Density-matrix bounds for H₂AsSH as the orbital space grows

The model geometry is Cs, with these bond lengths in Å: As–S 2.25; S–H1 1.35; As–H2, As–H3 1.52. Angles: H2–As–S 95°, H1–S–As 94°. Dihedral: H2–As–S–H1 −134°. H(M) is the Coulomb Hamiltonian of 10 electrons in the 5 highest filled orbitals of restricted Hartree–Fock/cc-pVDZ and the first M − 5 of their MP2 natural virtual orbitals, with 21 inner orbitals (16 a′, 5 a″) kept full. This finite model is defined by its integrals in double precision, and its lower bounds say nothing about the continuum.

Orbitals (Cs labels; main atomic weights; outer means beyond the valence shells):
1 (a′): σ(S–H1); S 3p 55%, H1 1s 26%
2 (a″): σ(As–H); H2/H3 1s 47%, As 4p 44%
3 (a′): σ(As–S); S 3p 40%, As 4p 37%
4 (a′): mixed; As 4p 57%, S 3p 22%
5 (a″): S 3p
6 (a′): σ*(As–S); As 4p 43%, S 3p 34%, non-valence 11%
7 (a″): σ*(As–H); As 4p 49%, H2/H3 1s 37%, non-valence 12%
8 (a′): σ*(S–H1); H1 1s 27%, S 3p 26%, non-valence 33%
9 (a′): partly outer
10 (a″): outer
11 (a″): outer S d

E(M) is its lowest singlet eigenvalue, in millihartree (mEh) from the Hartree–Fock determinant Φ, at −2633.4520 hartree. How tight are the lower bounds at M = 6, 7, 8, 9, 10 and 11, and does a bound for one space hold in the next?

Energy bounds are rounded outwards (lower ones down, upper ones up), and the tabulated MP2, CCSD and CCSD(T) energies towards E. The gaps and percentages that follow come from the printed numbers, and are rounded up where marked ≤.

⟨H⟩ is linear in the one- and two-electron density matrices (the moments), so its minimum under conditions that every state obeys is a lower bound, here certified in interval arithmetic. The minimizing moments are called the optimum. With annihilators a, occupations n = a†a and their total N, ⟨B†B⟩ ≥ 0 for any linear combination B of monomials aa (D), a†a† (Q) or a†a (G). For aaa (T1) or a†aa (T2), the three-electron terms cancel in ⟨B†B + BB†⟩ ≥ 0. The moments are spin-invariant, and obey the sum rules ⟨X(N − 10)⟩ = ⟨XS_z⟩ = 0 for X = 1 or a†a.

The MP2 occupations of orbitals 6 to 11 are 0.025, 0.020, 0.018, 0.013, 0.012, 0.011. Full CI gives the trial states Ψ, which are numerically exact.
M | determinants | totally symmetric singlet functions | distinct moments | E ≤
6 | C(6,5)² = 36 | 13 | 204 | −10.5013
7 | C(7,5)² = 441 | 104 | 353 | −21.5433
8 | C(8,5)² = 3,136 | 606 | 583 | −37.4762
9 | C(9,5)² = 15,876 | 2,688 | 918 | −50.94
10 | C(10,5)² = 63,504 | 9,772 | 1,358 | −67.55
11 | C(11,5)² = 213,444 | 30,592 | 1,957 | −85.76

Lower bounds, each with its gap over the correlation energy −E(M) and its seconds (– was not run):
M | DQ | DQG | DQG+T1 | DQG+T1+T2
6 | −10.5015 (≤ 0.0020%, 0.03) | −10.5014 (≤ 0.00096%, 0.06) | −10.5014 (≤ 0.00096%, 0.1) | −10.5014 (≤ 0.00096%, 0.4)
7 | −41.10 (91%, 0.07) | −22.712 (5.4%, 0.2) | −22.405 (4.0%, 0.3) | −21.5567 (0.062%, 2.3)
8 | −135.3 (261%, 0.1) | −44.17 (18%, 0.3) | −40.78 (8.8%, 0.6) | −37.5898 (0.30%, 4.8)
9 | −283 (456%, 0.3) | −66.75 (31%, 0.6) | −56.82 (12%, 1.4) | –
10 | −598 (785%, 1.1) | −90.4 (34%, 1.8) | −75.89 (12%, 4.4) | –
11 | −885 (932%, 2.3) | −111.2 (30%, 3.5) | −97.59 (14%, 9.6) | –
At M = 6 there are only two holes, for which Q is exact.

At M = 7 (moments are uncertified), the DQG optimum violates T1, for example on orbitals 1 [σ(S–H1)], 3 [σ(As–S)], 4 [mixed], 6 [σ*(As–S)] and 7 [σ*(As–H)]. Take B₁ = a₄↑a₁↓a₁↑, B₂ = a₇↓a₇↑a₄↑, B₃ = a₆↓a₆↑a₃↑ and B₄ = a₆↓a₆↑a₄↑, with {B₁†, B₃} = {B₂†, B₃} = 0 (braces are anticommutators).
rounded mean of | Ψ | DQG
{B₁†, B₁} = n₁↑n₁↓n₄↑ + (1−n₁↑)(1−n₁↓)(1−n₄↑) = 1 − n₁↑ − n₁↓ − n₄↑ + n₁↑n₁↓ + n₁↑n₄↑ + n₁↓n₄↑ | 0.990362 | 0.990275
{B₂†, B₂} = n₄↑n₇↑n₇↓ + (1−n₄↑)(1−n₇↑)(1−n₇↓) | 0.010514 | 0.009658
{B₃†, B₃} = n₃↑n₆↑n₆↓ + (1−n₃↑)(1−n₆↑)(1−n₆↓) | 0.008754 | 0.007584
{B₄†, B₄} = n₄↑n₆↑n₆↓ + (1−n₄↑)(1−n₆↑)(1−n₆↓) | 0.007866 | 0.006561
{B₁†, B₂} = [n₄↑ + (1−n₄↑)]a†₁↑a†₁↓a₇↓a₇↑ = a†₁↑a†₁↓a₇↓a₇↑ | −0.002564 | −0.003288
{B₁†, B₄} = [n₄↑ + (1−n₄↑)]a†₁↑a†₁↓a₆↓a₆↑ = a†₁↑a†₁↓a₆↓a₆↑ | −0.035328 | −0.036851
{B₂†, B₄} = [n₄↑ + (1−n₄↑)]a†₇↑a†₇↓a₆↓a₆↑ = a†₇↑a†₇↓a₆↓a₆↑ | 0.003120 | 0.004725
{B₃†, B₄} = [n₆↑n₆↓ − (1−n₆↑)(1−n₆↓)]a†₃↑a₄↑ = −(1 − n₆↑ − n₆↓)a†₃↑a₄↑ | −0.006008 | −0.004821
For B = B₁ − 12B₂ + 16B₃ + 25B₄, the last column gives ⟨B†B + BB†⟩ = 0.990275 + 144×0.009658 + 256×0.007584 + 625×0.006561 + 24×0.003288 − 50×0.036851 − 600×0.004725 − 800×0.004821 = −0.032282, against 1.278388 in Ψ. Alone, this 4×4 block gains next to nothing.

At M = 7, the DQG optimum violates T2, for example on orbitals 3 [σ(As–S)], 4 [mixed] and 6 [σ*(As–S)]. Take B₁ = a†₆↓a₄↑a₃↑ and B₂ = a†₄↓a₆↑a₄↑.
rounded mean of | Ψ | DQG
{B₁†, B₁} = n₃↑n₄↑(1−n₆↓) + (1−n₃↑)(1−n₄↑)n₆↓ = n₆↓ + n₃↑n₄↑ − n₃↑n₆↓ − n₄↑n₆↓ | 0.9812 | 0.9827
{B₂†, B₂} = n₄↑(1−n₄↓)n₆↑ + (1−n₄↑)n₄↓(1−n₆↑) | 0.0020 | 0.0008
{B₁†, B₂} = [n₄↑ + (1−n₄↑)]a†₃↑a†₄↓a₆↓a₆↑ = a†₃↑a†₄↓a₆↓a₆↑ | −0.0353 | −0.0343
In the last column the cross term's size exceeds the Cauchy–Schwarz limit √(0.9827×0.0008) = 0.0280. For B = B₁ + 21B₂, ⟨B†B + BB†⟩ = 0.9827 + 441×0.0008 − 42×0.0343 = −0.1051, against 0.3806 in Ψ. Alone, this 2×2 block gives E ≥ −22.685, closing 2.3% of the gap.

At M = 8, the DQG optimum violates T1, for example on orbitals 1 [σ(S–H1)], 4 [mixed], 5 [S 3p] and 8 [σ*(S–H1)]. Take B₁ = a₈↑a₅↑a₄↓ and B₂ = a₈↑a₅↑a₁↓.
rounded mean of | Ψ | DQG
{B₁†, B₁} = n₄↓n₅↑n₈↑ + (1−n₄↓)(1−n₅↑)(1−n₈↑) = 1 − n₄↓ − n₅↑ − n₈↑ + n₄↓n₅↑ + n₄↓n₈↑ + n₅↑n₈↑ | 0.0071 | 0.0047
{B₂†, B₂} = n₁↓n₅↑n₈↑ + (1−n₁↓)(1−n₅↑)(1−n₈↑) | 0.0020 | 0.0005
{B₁†, B₂} = [n₅↑n₈↑ − (1−n₅↑)(1−n₈↑)]a†₄↓a₁↓ = −(1 − n₅↑ − n₈↑)a†₄↓a₁↓ | −0.0016 | −0.0024
In the last column the cross term's size exceeds the Cauchy–Schwarz limit √(0.0047×0.0005) = 0.0015. For B = B₁ + 2B₂, ⟨B†B + BB†⟩ = 0.0047 + 4×0.0005 − 4×0.0024 = −0.0029, against 0.0087 in Ψ. Alone, this 2×2 block gives E ≥ −44.15, closing 0.3% of the gap.

At M = 8, the DQG optimum violates T2, for example on orbitals 3 [σ(As–S)], 5 [S 3p], 7 [σ*(As–H)] and 8 [σ*(S–H1)]. Take B₁ = a†₃↑a₈↑a₅↑ and B₂ = a†₈↓a₈↑a₇↓.
rounded mean of | Ψ | DQG
{B₁†, B₁} = (1−n₃↑)n₅↑n₈↑ + n₃↑(1−n₅↑)(1−n₈↑) = n₃↑ − n₃↑n₅↑ − n₃↑n₈↑ + n₅↑n₈↑ | 0.0025 | 0.0012
{B₂†, B₂} = n₇↓n₈↑(1−n₈↓) + (1−n₇↓)(1−n₈↑)n₈↓ | 0.0029 | 0.0001
{B₁†, B₂} = [n₈↑ + (1−n₈↑)]a†₅↑a†₈↓a₇↓a₃↑ = a†₅↑a†₈↓a₇↓a₃↑ | 0.0005 | 0.0018
In the last column the cross term's size exceeds the Cauchy–Schwarz limit √(0.0012×0.0001) = 0.0003. For B = B₁ − B₂, ⟨B†B + BB†⟩ = 0.0012 + 0.0001 − 2×0.0018 = −0.0023, against 0.0044 in Ψ. Alone, this 2×2 block gives E ≥ −44.11, closing 0.9% of the gap.

The best bounds enclose the fall in E at each step. The last two columns name the first trial state that lies below the smaller space's lower bound.
step | at least | at most | undercuts DQG | undercuts DQ
6 → 7 | −10.5014 − (−21.5433) = 11.0419 | −10.5013 − (−21.5567) = 11.0554 | M = 7 | M = 7
7 → 8 | −21.5567 − (−37.4762) = 15.9195 | −21.5433 − (−37.5898) = 16.0465 | M = 8 | M = 9
8 → 9 | −37.5898 − (−50.94) = 13.3502 | −37.4762 − (−56.82) = 19.3438 | M = 9 | none here
9 → 10 | −56.82 − (−67.55) = 10.73 | −50.94 − (−75.89) = 24.95 | M = 10 | none here
10 → 11 | −75.89 − (−85.76) = 9.87 | −67.55 − (−97.59) = 30.04 | none here | none here
So a bound does not carry over: the best one for M = 6, 7, 8, 9 or 10 is provably false in the next space.

Floating-point approximations, and the side of E(M) on which the bounds put them:
M | MP2 | CCSD | CCSD(T)
6 | −7.0 above | −10.5014 undecided | −10.5014 undecided
7 | −15.2 above | −21.409 above | −21.506 above
8 | −26.6 above | −37.25 above | −37.410 above
9 | −36.7 above | −50.64 above | −50.87 above
10 | −51.0 above | −67.14 above | −67.43 above
11 | −68.5 above | −85.20 above | −85.57 above
With all 34 virtual orbitals, MP2 gives −165.0.